A strict-correlation bound on the ground state of two electrons hopping on 7 sites of a square lattice

A finite lattice model has two spin-½ electrons, at most two per site. The sites are A (0,0), B (1,0), C (2,0), D (3,0), E (1,1), F (2,1), G (3,1):

  A B C D
    E F G

The Coulomb pair energy 60/r is rounded to w = 60, 42, 30, 27, 20, 19 at squared distances r² = 1, 2, 4, 5, 9, 10. A pair on one site has w = 180. A neutralizing background, −(2/7)Σ_j w_ij, gives the rounded site energies v = A −108, B −131, C −135, D −120, E −126, F −135, G −119. With n_i counting the particles on site i, the Hamiltonian is Ĥ = T + Σ v_i n_i + W, where W is the total repulsion and T hops with amplitude −t = −3 along the bonds AB, BC, BE, CD, CF, DG, EF, FG. E₀ is its lowest eigenvalue.

Bounds are rounded outwards (lower ones down, upper ones up). Gaps come from the printed numbers.

The pair energies are
    A   B   C   D   E   F   G
A 180  60  30  20  42  27  19
B     180  60  30  60  42  27
C         180  60  42  60  42
D             180  27  42  60
E                 180  60  30
F                     180  60
G                         180

Upper bounds. Without hopping, the best configuration (list of occupied sites) is BF, with repulsion 42 and site energy −266, so E₀ ≤ −224. A trial vector from diagonalizing 49 states of least |S_z| gives E₀ ≤ −230.16, with ⟨n⟩ = A 0.05, B 0.79, C 0.10, D 0.17, E 0.12, F 0.40, G 0.37. Gaps are relative to the 6.16 that hopping gains.

Lower bounds. For any potential u, Ĥ = (T + Σ (v_i + u_i) n_i) + (W − Σ u_i n_i). The first part describes free fermions, and is at least the sum of its lowest filled levels, which are rounded down here. The second is classical, and is at least its minimum over the 28 configurations.
1. Take u = 0. The filled levels sum to −2·139.72 = −279.44. The classical minimum is 19, at AG. So E₀ ≥ −260.44 (gap 492%).
2. Take u = −v, which leaves bare hopping. The filled levels sum to −2·7.43 = −14.86. The classical minimum is 42 − 266 = −224, at BF. So E₀ ≥ −238.86 (gap 141%).
3. Take the mean field of the trial occupations, Σ_{j≠i} w_ij ⟨n_j⟩ + 90⟨n_i⟩, rounded and shifted: u = (0, 38, 32, 7, 23, 32, 17). The filled levels sum to −2·114.76 = −229.52. The classical minimum is 42 − 70 = −28, at BF (tied with BG). So E₀ ≥ −257.52 (gap 444%).
4. Maximize over u, which is Kohn–Sham theory with the strictly correlated functional, and round: u = (0, 15, 24, 9, 12, 21, 6). The filled levels sum to −2·120.94 = −241.88. The classical minimum is 30 − 24 = 6, at AC (tied with AF, BD, BF, BG, CE and DE). So E₀ ≥ −235.88 (gap 93%).

Before u is rounded, mixtures of the free ground states and of the classical minima share one density, A 0.03, B 0.59, C 0.29, D 0.08, E 0.37, F 0.48, G 0.15 (uncertified; rounding makes them total 1.99). The determinant of the filled levels is itself a trial state, with energy at most −194.8, which is worse than not hopping at all. The gap of 5.72 has two sources: the trial vector lies 4.29 above step 4's sum of levels and 1.43 above its classical minimum. Eight of the vector's likeliest configurations are
configuration | repulsion W | Σu | W − Σu above its minimum | probability
BF | 42 | 36 | 0 | 0.334
BG | 27 | 21 | 0 | 0.311
BD | 30 | 24 | 0 | 0.114
DE | 27 | 21 | 0 | 0.043
CE | 42 | 36 | 0 | 0.033
EG | 30 | 18 | 6 | 0.032
AF | 27 | 21 | 0 | 0.027
CF | 60 | 45 | 9 | 0.022

Changing the hopping, with u optimized anew and each gap relative to that hopping's gain:
t | E₀ ≥, with u = 0 | E₀ ≥, best u | E₀ ≤ | gap
1 | −253.5 | −226.78 | −225.03 | 170%
3 | −260.5 | −235.88 | −230.16 | 93%
10 | −291.8 | −269.44 | −257.24 | 37%
30 | −388.9 | −367.06 | −347.61 | 16%
100 | −734.4 | −712.86 | −686.51 | 5.7%